Boundary terms in a cluster bound for the Hubbard model on the dimerized chain at n = 1

Spin-½ electrons move on an infinite one-dimensional lattice with sites A and B in each cell. Each cell's bonds, with the far end's cell offset in brackets, are of two types:
  α (strong): A–B, with t = 1
  β (weak): B–A(1), with t = 0.5
Each site has two bonds.

  H = −Σ_bonds t T_ij + Σ_sites (U/2) q_i²,

with T_ij = Σ_σ (c†_iσ c_jσ + h.c.) and q_i = n_i − 1. Here U = 4. There is n = 1 electron per site, and e is the ground-state energy per site.

Take the cluster A0 B0 A1 B1 A2 B2, with sites numbered 1 to 6 in that order. Sites are named by position, so B1 is site B of cell 1. Which equalities between the means of equivalent operators raise its lower bound on e most, starting from equal weights?

Bounds are rounded outwards (lower ones down, upper ones up). Gaps and percentages come from the printed numbers.

Averaging a ground state over the lattice's symmetries keeps its energy and gives equivalent terms equal means. All sites are equivalent. So if a cluster operator h has the same total coefficient, for each type of term, as one cell of H, then 2e = ⟨h⟩, which is at least the lowest level λ of h over all sectors of particle number and Sᶻ. Particle–hole symmetry makes a chemical potential unnecessary. A cluster's means refer to the lowest state of h, or to a mixture if there are several. The cluster has the bonds α 12 34 56, β 23 45. Equal weights give
  h = −(1/3)(T_12 + T_34 + T_56) − 0.25(T_23 + T_45) + (2/3)(q_1² + q_2² + q_3² + q_4² + q_5² + q_6²),
and e ≥ −0.46630. The largest sector has 400 states. Some of the means that should agree are (uncertified)
  q_1² 0.149, q_2² 0.173, q_3² 0.175;
  T_12 1.374, T_34 1.340.

Upper bounds come from trial states. Uncorrelated sites, filled at random so as to minimize just the on-site terms, have energy 0. A Hartree–Fock state (local spins up to 0.42, hardly any net spin) gives e ≤ −0.30471. Matrix-product states of bond dimension 16 and 40 give e ≤ −0.44683 and −0.44684. A gap is the distance from a lower bound to −0.44684, relative to the energy 0.44684 gained over the uncorrelated sites.

If operators F and G are equivalent in the lattice, a multiple of F − G may be added to h, and the best one forces ⟨F⟩ = ⟨G⟩. Below, operators are averaged over the permutations generated by (1 6)(2 5)(3 4). We write S_i for the spin at i, X_ij = Σ_σ (c†_iσ c_jσ + h.c.)(n_i,−σ − ½) and Y_ij = Σ_σ (c†_iσ c_jσ + h.c.)(n_i,−σ − n_j,−σ)². For the five types of operator whose means disagree most, among simple ones on up to three orbitals, imposing just the most violated relation gives
  Y_12 − Y_34, with mean 0.065: e ≥ −0.46593;
  q_3² T_56 − q_1² T_34, with mean 0.041: e ≥ −0.46358;
  S_3·S_4 − S_1·S_2, with mean 0.037: e ≥ −0.46371;
  T_12 − T_34, with mean 0.034: e ≥ −0.46620;
  q_3² − q_1², with mean 0.026: e ≥ −0.46542.
Each step below makes such trials and keeps the best, reoptimizing all coefficients. An arrow is a translation, and ~ another symmetry.
step | F | G | their sites | ⟨F⟩, ⟨G⟩ before | both after | lower bound | its rise as a share of the starting gap
1 | q_3² T_56 | q_1² T_34 | A1 A2 B2 → A0 A1 B1 | 0.243, 0.202 | 0.214 | −0.46358 | 14%
2 | Y_12 | Y_34 | A0 B0 → A1 B1 | 1.406, 1.207 | 1.334 | −0.45407 | 49%
3 | q_3² | q_1² | A1 → A0 | 0.167, 0.153 | 0.164 | −0.45030 | 19%
4 | X_35 | X_13 | A1 A2 → A0 A1 | −0.011, −0.026 | −0.017 | −0.44996 | 1.7%
5 | S_3·S_4 | S_1·S_2 | A1 B1 → A0 B0 | −0.602, −0.607 | −0.604 | −0.44971 | 1.3%

At step 3 the largest mismatch, 0.018 between S_3·S_4 and S_1·S_2, would have gained 0.00155, against 0.00377 for the one kept. Steps 1, 2, 4 and 5 bring in operators that h did not contain. Rounded to three decimals, the final certificate adds to h
  0.012(q_3² T_56 − q_1² T_34) + 0.3(Y_12 − Y_34) + 1.028(q_3² − q_1²) + 0.064(X_35 − X_13) + 0.185(S_3·S_4 − S_1·S_2).
With 0, 1, 2, … electrons the lowest levels are about 4.00, 2.39, 0.82, −0.01, −0.77, −0.84, −0.899, −0.84, −0.77, −0.01, 0.82, 2.39, 4.00. The proved minimum gives e ≥ −0.89942/2 = −0.44971.

Optimizing the weights of H's terms imposes 3 relations and gives −0.44997. Whole families, with P_ij = c†_i↑ c†_i↓ c_j↓ c_j↑ + h.c., S_ij = ½ c†_i σ c_j + h.c. (σ being the Pauli matrices) and R_kij = c†_k↑ c†_k↓ (c_i↓ c_j↑ + c_j↓ c_i↑) + h.c., add to that:
family | more relations | lower bound | share of that gap closed
+ q_k² S_i·S_j | 6 | −0.44968 | 9.3%
+ X_ij | 2 | −0.44970 | 8.6%
+ R_kij | 2 | −0.44972 | 8.0%
+ q_k² T_ij | 4 | −0.44972 | 8.0%
+ S_k·S_ij | 2 | −0.44973 | 7.7%
+ q_k T_ij | 2 | −0.44976 | 6.7%
+ S_i·S_j | 2 | −0.44977 | 6.4%
+ P_ij | 2 | −0.44980 | 5.4%
+ Y_ij | 1 | −0.44984 | 4.2%
+ q_i q_j | 2 | −0.44985 | 3.8%
+ q_i² q_j² | 2 | −0.44988 | 2.9%
+ the families on up to two orbitals together | 11 | −0.44963 | 11%
+ the families on up to three orbitals together | 27 | −0.44963 | 11%
The first eight families' largest mismatches at the optimized weights are q_1² S_2·S_4 0.00003 against q_3² S_4·S_6 −0.002; X_24 0.062 against X_31 0.050; R_213 0.098 against R_324 0.094; q_3² T_14 −0.068 against q_2² T_14 −0.077; S_1·S_24 0.137 against S_3·S_46 0.120; q_3 T_24 −0.094 against q_2 T_13 −0.098; S_3·S_4 −0.604 against S_1·S_2 −0.607; P_13 −0.002 against P_24 −0.004.
The last row took 0.3 s from a warm start, and the five chosen relations reach 99.5% of its gain over their starting point.

Result: −0.44963 ≤ e ≤ −0.44684, a gap of 0.62%. The lower bound comes from adding the families on up to two orbitals together, by a separate certificate that is not shown. The best mean-field energy found, −0.30471, is too high by 0.14213 to 0.14492.